Two-electron density-matrix bounds for cyclotrisilane (Si₃H₆) with Si1–H1 at 2.1 Å, (4e, 4o)

The model geometry is D3h, with these bond lengths in Å: Si1–Si2, Si1–Si3, Si2–Si3 2.34; Si1–H1, Si1–H2, Si2–H3, Si2–H4, Si3–H5, Si3–H6 1.47. Angle: H1–Si1–Si2 122°. Dihedral: Si3–Si1–Si2–H3 about −111°. From there Si1–H1 is set to 2.1 Å, the pieces moving rigidly. H is the Coulomb Hamiltonian of 4 electrons in the 4 natural orbitals of a ¹A′ CASSCF/6-31G solution, with 22 inner orbitals (13 a′, 9 a″) kept full. This finite model is defined by its integrals in double precision, and its lower bounds say nothing about the continuum.

Orbitals (Cs labels; main atomic weights):
1 (a′): σ(Si1–H2); H2 1s 50%, Si1 3p 33%
2 (a′): σ(Si1–H1); H1 1s 52%, Si1 3p 39%
3 (a′): σ*(Si1–H1); H1 1s 47%, Si1 3p 35%
4 (a′): σ*(Si1–H2); H2 1s 46%, Si1 3p 34%

The determinant Φ with occupations |2200⟩ lies at −869.9991 hartree. E is H's lowest singlet eigenvalue, in millihartree (mEh) from there, and −E will be called the correlation energy. How closely does each positivity condition bound E, and what does it forbid?

Energy bounds are rounded outwards (lower ones down, upper ones up). The gaps and percentages that follow come from the printed numbers, and are rounded up where marked ≤ and down where marked ≥.

⟨H⟩ is linear in the one- and two-electron density matrices (the moments), so its minimum under conditions that every state obeys is a lower bound, here certified in interval arithmetic. The minimizing moments are called the optimum. With annihilators a, occupations n = a†a and their total N, ⟨B†B⟩ ≥ 0 for any linear combination B of monomials aa (D), a†a† (Q) or a†a (G). For aaa (T1) or a†aa (T2), the three-electron terms cancel in ⟨B†B + BB†⟩ ≥ 0. The moments are spin-invariant, and obey the sum rules ⟨X(N − 4)⟩ = ⟨XS_z⟩ = 0 for X = 1 or a†a. So the 4 electrons form 3 singlet and 3 triplet pairs, as do the 4 holes. The 86 distinct moments fill blocks of these sizes.
operators | A′
D, Q, spin 0 | 10
D, Q, spin 1 | 6
G, spin 0 | 16
G, spin 1 | 16
T1, spin 1/2 | 20
T1, spin 3/2 | 4
T2, spin 1/2 | 64
T2, spin 3/2 | 24

H couples Φ by V = 134 mEh to a function with occupations |2020⟩ that lies Δ = 556 above it, so those two alone reach about Δ/2 − √(V² + Δ²/4) = −31. Full CI (20 ¹A′ functions) gives a state Ψ with the leading weights |2200⟩ 0.939, |2020⟩ 0.049, |0202⟩ 0.0096, |1102⟩ 0.00094, |0211⟩ 0.00076, |0022⟩ 0.00054 and occupations 1.977, 1.899, 0.100, 0.023. Ψ proves E ≤ −46.7205 and is numerically exact, so a lower bound's gap to that is its own slack. Among cheaper upper bounds, CISD (15 functions) gives −45.60 and CISDT (19 functions) gives −45.70.

In the ladder, Pauli caps each spin orbital at one electron. An eigenvalue is the least value of a condition's mean square over B with coefficients of norm 1, and the last column has those below −10⁻⁵ of the next two conditions, at each optimum.
conditions | E ≥ | gap | gap over −E | seconds | eigenvalues
D | −630 | 583.2795 | 1248% | 0.02 | Q −1.0, G −2.0
D+Pauli | −630 | 583.2795 | 1248% | 0.02 | Q −1.0, G −2.0
DQ | −55.49 | 8.7695 | 19% | 0.04 | G −0.12, T1 −0.057
DG | −47.815 | 1.0945 | 2.3% | 0.05 | Q −0.021, T1 −0.017
DQG | −47.217 | 0.4965 | 1.1% | 0.06 | T1 −0.0015, T2 −0.0025
DQG+T1 | −46.7275 | 0.0070 | 0.015% | 0.09 | T2 −0.00009
DQG+T2 | −46.7206 | 0.0001 | ≤ 0.00022% | 0.2 | –
DQG+T1+T2 | −46.7206 | 0.0001 | ≤ 0.00022% | 0.2 | –

The D+Pauli optimum violates Q, for example on orbital 1 [σ(Si1–H2)]. For B = a†₁↑a†₁↓, B†B = (1−n₁↑)(1−n₁↓) = 1 − n₁↑ − n₁↓ + n₁↑n₁↓ has the mean 0.011 in Ψ, but −0.870 in that optimum. In all, Q closes 98% of the D+Pauli gap. Imposing this inequality alone gives E ≥ −336, or 51% of the gain from Q.

The DQ optimum violates G, for example on orbitals 1 [σ(Si1–H2)], 2 [σ(Si1–H1)], 3 [σ*(Si1–H1)] and 4 [σ*(Si1–H2)]. Take B₁ = a†₃↑a₂↑, B₂ = a†₂↓a₃↓ and B₃ = a†₁↑a₄↑.
rounded mean of | Ψ | DQ
B₁†B₁ = n₂↑(1−n₃↑) = n₂↑ − n₂↑n₃↑ | 0.949 | 0.955
B₂†B₂ = (1−n₂↓)n₃↓ = n₃↓ − n₂↓n₃↓ | 0.050 | 0.045
B₃†B₃ = (1−n₁↑)n₄↑ = n₄↑ − n₁↑n₄↑ | 0.011 | 0.016
B₁†B₂ = a†₂↑a₃↑a†₂↓a₃↓ = a†₂↑a†₂↓a₃↓a₃↑ | −0.216 | −0.220
B₁†B₃ = a†₂↑a₃↑a†₁↑a₄↑ = −a†₁↑a†₂↑a₄↑a₃↑ | −0.001 | 0.121
B₂†B₃ = a†₃↓a₂↓a†₁↑a₄↑ = −a†₁↑a†₃↓a₄↑a₂↓ | 0.000 | 0.003
For B = B₁ + 2B₂ − 2B₃, the last column gives ⟨B†B⟩ = 0.955 + 4×0.045 + 4×0.016 − 4×0.220 − 4×0.121 − 8×0.003 = −0.189, against 0.333 in Ψ. In all, G closes 94% of the DQ gap. Imposing this 3×3 block alone gives E ≥ −51.53, or 48% of the gain from G.

The DG optimum violates Q, for example on orbitals 1 [σ(Si1–H2)], 2 [σ(Si1–H1)] and 3 [σ*(Si1–H1)]. Take B₁ = a†₃↑a†₃↓, B₂ = a†₂↑a†₂↓ and B₃ = a†₁↑a†₁↓.
rounded mean of | Ψ | DG
B₁†B₁ = (1−n₃↑)(1−n₃↓) = 1 − n₃↑ − n₃↓ + n₃↑n₃↓ | 0.949 | 0.949
B₂†B₂ = (1−n₂↑)(1−n₂↓) = 1 − n₂↑ − n₂↓ + n₂↑n₂↓ | 0.050 | 0.050
B₃†B₃ = (1−n₁↑)(1−n₁↓) = 1 − n₁↑ − n₁↓ + n₁↑n₁↓ | 0.011 | 0.012
B₁†B₂ = a₃↓a₃↑a†₂↑a†₂↓ = a†₂↑a†₂↓a₃↓a₃↑ | −0.216 | −0.218
B₁†B₃ = a₃↓a₃↑a†₁↑a†₁↓ = a†₁↑a†₁↓a₃↓a₃↑ | −0.008 | −0.026
B₂†B₃ = a₂↓a₂↑a†₁↑a†₁↓ = a†₁↑a†₁↓a₂↓a₂↑ | 0.002 | −0.013
For B = B₁ + 3B₂ + 2B₃, the last column gives ⟨B†B⟩ = 0.949 + 9×0.050 + 4×0.012 − 6×0.218 − 4×0.026 − 12×0.013 = −0.121, against 0.139 in Ψ. In all, Q closes 55% of the DG gap. Imposing this 3×3 block alone gives E ≥ −47.571, or 41% of the gain from Q. All of Q on these 3 orbitals gives E ≥ −47.396, or 70% of that gain.

The DQG optimum violates T1, for example on orbitals 1 [σ(Si1–H2)], 2 [σ(Si1–H1)], 3 [σ*(Si1–H1)] and 4 [σ*(Si1–H2)]. Take B₁ = a₃↑a₁↓a₁↑, B₂ = a₃↑a₂↓a₂↑ and B₃ = a₄↑a₂↓a₁↑ (braces are anticommutators).
rounded mean of | Ψ | DQG
{B₁†, B₁} = n₁↑n₁↓n₃↑ + (1−n₁↑)(1−n₁↓)(1−n₃↑) = 1 − n₁↑ − n₁↓ − n₃↑ + n₁↑n₁↓ + n₁↑n₃↑ + n₁↓n₃↑ | 0.0589 | 0.0586
{B₂†, B₂} = n₂↑n₂↓n₃↑ + (1−n₂↑)(1−n₂↓)(1−n₃↑) | 0.0006 | 0.0007
{B₃†, B₃} = n₁↑n₂↓n₄↑ + (1−n₁↑)(1−n₂↓)(1−n₄↑) | 0.0007 | 0.0004
{B₁†, B₂} = [n₃↑ + (1−n₃↑)]a†₁↑a†₁↓a₂↓a₂↑ = a†₁↑a†₁↓a₂↓a₂↑ | 0.0022 | 0.0059
{B₁†, B₃} = [n₁↑ + (1−n₁↑)]a†₁↓a†₃↑a₄↑a₂↓ = a†₁↓a†₃↑a₄↑a₂↓ | 0.0028 | 0.0046
{B₂†, B₃} = [n₂↓ + (1−n₂↓)]a†₂↑a†₃↑a₄↑a₁↑ = a†₂↑a†₃↑a₄↑a₁↑ | −0.0004 | −0.0004
For B = B₁ − 4B₂ − 4B₃, the last column gives ⟨B†B + BB†⟩ = 0.0586 + 16×0.0007 + 16×0.0004 − 8×0.0059 − 8×0.0046 − 32×0.0004 = −0.0206, against 0.0269 in Ψ. In all, T1 closes 99% of the DQG gap. Imposing this 3×3 block alone gives E ≥ −46.980, or 48% of the gain from T1.

T2 closes 99.98% of the DQG gap. Its eigenvalue −0.0025 at that optimum belongs to B = 0.48 a†₄↓a₄↑a₃↓ + 0.36 a†₂↓a₄↑a₁↓ + 0.36 a†₂↑a₄↑a₁↑ + 0.31 n₄↑a₃↑ − 0.20 a†₄↓a₃↓a₃↑ + …

T2 closes 99% of the DQG+T1 gap. Its eigenvalue −0.00009 at that optimum belongs to B = 0.33 n₃↓a₂↑ + 0.32 n₃↑a₂↑ + 0.29 n₄↓a₁↑ + 0.28 n₄↑a₁↑ − 0.25 a†₁↓a₃↓a₂↑ + …

The optima's moments, here and above, are uncertified. In this selection, n with no arrow counts both spins.
rounded mean of | Ψ | DQG+T1+T2 | DQG+T1 | DQG | DQ
n₁ | 1.977 | 1.977 | 1.977 | 1.976 | 1.967
n₂ | 1.899 | 1.899 | 1.899 | 1.899 | 1.910
n₃ | 0.100 | 0.100 | 0.100 | 0.101 | 0.090
n₄ | 0.023 | 0.023 | 0.023 | 0.024 | 0.033
a†₃↑a†₃↓a₂↓a₂↑ | −0.216 | −0.216 | −0.216 | −0.217 | −0.220
a†₄↑a†₄↓a₁↓a₁↑ | −0.100 | −0.100 | −0.100 | −0.101 | −0.141
a†₃↑a†₃↓a₁↓a₁↑ | −0.008 | −0.008 | −0.008 | −0.021 | −0.015

So −46.7206 ≤ E ≤ −46.7205. CISD provably holds at least 45.60/47.217 ≥ 96.5% of the correlation energy by DQG, and 45.60/46.7206 ≥ 97.6% by DQG+T1+T2.